Two-sided bounds for a Dirac particle in the Pöschl–Teller well

In the continuum in three dimensions (ħ = c = 1, unit mass), the radial Dirac equations are G′ + κG/r = (1 + E − V)F and F′ − κF/r = (1 − E + V)G, with V = −2.4 sech²(0.5r). Bound the lowest level above −1 for κ = −1 (1s1/2), κ = −2 (2p3/2) and κ = 1 (2p1/2). Errors are relative to the binding energy 1 − E.

Bounds are rounded outwards (lower ones down, upper ones up). Errors come from the printed numbers.

Eliminating F shows that Q = ∫[(G′ + κG/r)²/(1 + E − V) + (1 − E + V)G²] dr vanishes on an eigenfunction. Its denominator is positive for E > −1, as V ≤ 0. Completing the square with any guess y(r) for −F/G gives Q ≥ ∫(1 + y²)(L − E)G² dr, where L = V + (1 − y² + y′ − 2κy/r)/(1 + y²). So E ≥ inf L. Since Q falls as E rises, any G with Q < 0 at a trial energy under 1 puts a level below it (Talman's minimax). Averages are taken in G². From a simple start, and with coefficients from convex optimization, each step adds the term that does best and can be rounded and proved in interval arithmetic, with near ties going to the shorter formula. A few of the others, picked by rank, are compared with it, using unrounded and uncertified optima. The tables give L at a few radii, the lower bound's error, and the time to round and prove it. Errors are measured from the middle of a validated node count's interval.

Take κ = −1 (1s1/2).
1. With y = 0.4, L = V + (0.84 + 0.8/r)/1.16 ≥ −0.49, tightest at r ≈ 0.91.
2. Adding r/(25 + r²) removes 92% of the error. That gain would be 87% as large with r e^(−0.2r) and 38% with r/(0.5 + r). The constant drops out. With y = 11r/(25 + r²), y′ + 2y/r = 11(75 + r²)/(25 + r²)² and L ≥ −0.145, tightest at r ≈ 1.1.
3. Adding r/√(4 + r²) removes 83% of the error. That gain would be 97% as large with r/(4 + r²) and 1.3% with r e^(−5r). With y = 17r/(25 + r²) − 0.507r/√(4 + r²), y′ + 2y/r = 17(75 + r²)/(25 + r²)² − 1.014(6 + r²)/(4 + r²)^(3/2) and L ≥ −0.1206, tightest at r ≈ 0 and 1.5.
4. Adding r/√(1 + r²) removes 72% of the error. That gain would be 94% as large with r/(1 + r²) and 53% with e^(−0.5r). With y = 20r/(25 + r²) − 0.867r/√(4 + r²) + 0.0647r/√(1 + r²), y′ + 2y/r = 20(75 + r²)/(25 + r²)² − 1.734(6 + r²)/(4 + r²)^(3/2) + 0.0647(3 + 2r²)/(1 + r²)^(3/2) and L ≥ −0.117, tightest at r ≈ 0.74 and 1.8.
A node count gives −0.115633 < E < −0.115632.
step | L(0.2) | L(0.65) | L(1.2) | L(1.9) | L(3) | error | time
1 | 1.80 | −0.38 | −0.41 | 0.0006 | 0.52 | 34% | 20 ms
2 | −0.085 | −0.120 | −0.144 | −0.094 | 0.008 | 2.6% | 60 ms
3 | −0.1195 | −0.1152 | −0.1188 | −0.1162 | −0.0876 | 0.45% | 0.2 s
4 | −0.1087 | −0.1167 | −0.1156 | −0.1168 | −0.1090 | 0.12% | 0.3 s
G = r e^(−1.2r) has ⟨V⟩ ≈ −1.66631 and ⟨1.2²/(0.923 − V)⟩ ≈ 0.58915, whose sum is below −1.077, so E ≤ −0.077 (3.5%). G = r e^(−1.83√(r² + 1.44)) has ⟨V⟩ ≈ −1.7431687 and ⟨(1.83r/√(1.44 + r²))²/(0.88524 − V)⟩ ≈ 0.6283985, whose sum is below −1.11476, so E ≤ −0.11476 (0.078%). The Schrödinger equation gives about −0.0587, rest mass included, which these bounds exclude even without the node count.

Take κ = −2 (2p3/2).
1. With y = 0.5, L = V + (0.75 + 2/r)/1.25 ≥ 0.214, tightest at r ≈ 1.3.
2. Adding r e^(−0.2r) removes 83% of the error. That gain would be 99.7% as large with r/(25 + r²). The constant drops out. With y = 0.48r e^(−0.2r), y′ + 4y/r = 0.096(25 − r)e^(−0.2r) and L ≥ 0.426, tightest at r ≈ 1.5 and 6.5.
3. Adding r/(2 + r) removes 40% of the error. That gain would be 59% as large with r/√(0.25 + r²). With y = 0.71r e^(−0.2r) − 0.6r/(2 + r), y′ + 4y/r = 0.142(25 − r)e^(−0.2r) − 1.2(5 + 2r)/(2 + r)² and L ≥ 0.443, tightest at r ≈ 1.5 and 5.5.
A node count gives 0.46826 < E < 0.46827.
step | L(0.5) | L(1) | L(1.6) | L(2.5) | L(4) | error | time
1 | 1.544 | 0.313 | 0.258 | 0.567 | 0.830 | 48% | 20 ms
2 | 0.686 | 0.479 | 0.428 | 0.491 | 0.496 | 7.9% | 60 ms
3 | 0.584 | 0.480 | 0.444 | 0.482 | 0.475 | 4.8% | 0.1 s
G = r² e^(−1.4r) has ⟨V⟩ ≈ −1.26274 and ⟨1.4²/(1.484 − V)⟩ ≈ 0.74587, whose sum is below −0.516, so E ≤ 0.484 (3.0%). G = r^2.61 e^(−1.89r) has ⟨V⟩ ≈ −1.349403 and ⟨(0.61/r − 1.89)²/(1.47 − V)⟩ ≈ 0.819286, whose sum is below −0.53, so E ≤ 0.47 (0.33%).

Take κ = 1 (2p1/2).
1. With y = −0.85/r + 0.4, y′ − 2y/r = 2.55/r² − 0.8/r and L ≥ 0.093, tightest at r ≈ 1.4.
2. Adding r/(25 + r²) removes 98% of the error. That gain would be 97% as large with r e^(−0.2r). With y = −0.78/r − 0.07 + 7.72r/(25 + r²), y′ − 2y/r = 2.34/r² + 0.14/r − 7.72(25 + 3r²)/(25 + r²)² and L ≥ 0.2949, tightest at r ≈ 1.9.
3. Adding r e^(−2r) removes 92% of the error. That gain would be 93% as large with r/√(4 + r²). With y = −0.79/r − 0.1179 + 8.394r/(25 + r²) + 0.2291r e^(−2r), y′ − 2y/r = 2.37/r² + 0.2358/r − 8.394(25 + 3r²)/(25 + r²)² − 0.2291(1 + 2r)e^(−2r) and L ≥ 0.29936, tightest at r ≈ 0.54, 1.0, 1.8 and 3.9.
A node count gives 0.299730 < E < 0.299731.
step | L(0.3) | L(0.8) | L(1.4) | L(2.2) | L(4) | error | time
1 | 0.651 | 0.410 | 0.094 | 0.301 | 0.723 | 30% | 90 ms
2 | 0.3365 | 0.2958 | 0.2981 | 0.2972 | 0.3212 | 0.69% | 0.2 s
3 | 0.30410 | 0.29946 | 0.29948 | 0.29964 | 0.29940 | 0.053% | 0.4 s
G = r² e^(−1.5r) has ⟨V⟩ ≈ −1.34482 and ⟨(3/r − 1.5)²/(1.319 − V)⟩ ≈ 0.66352, whose sum is below −0.681, so E ≤ 0.319 (2.8%). G = r² e^(−1.82√(r² + 1)) has ⟨V⟩ ≈ −1.370709 and ⟨(3/r − 1.82r/√(1 + r²))²/(1.3011 − V)⟩ ≈ 0.671704, whose sum is below −0.6989, so E ≤ 0.3011 (0.20%).

Without the node counts, the best bounds above put E(−2) − E(−1) between 0.557 and 0.587, and E(1) − E(−2) between −0.171 and −0.141, which fixes the sign of this spin–orbit splitting.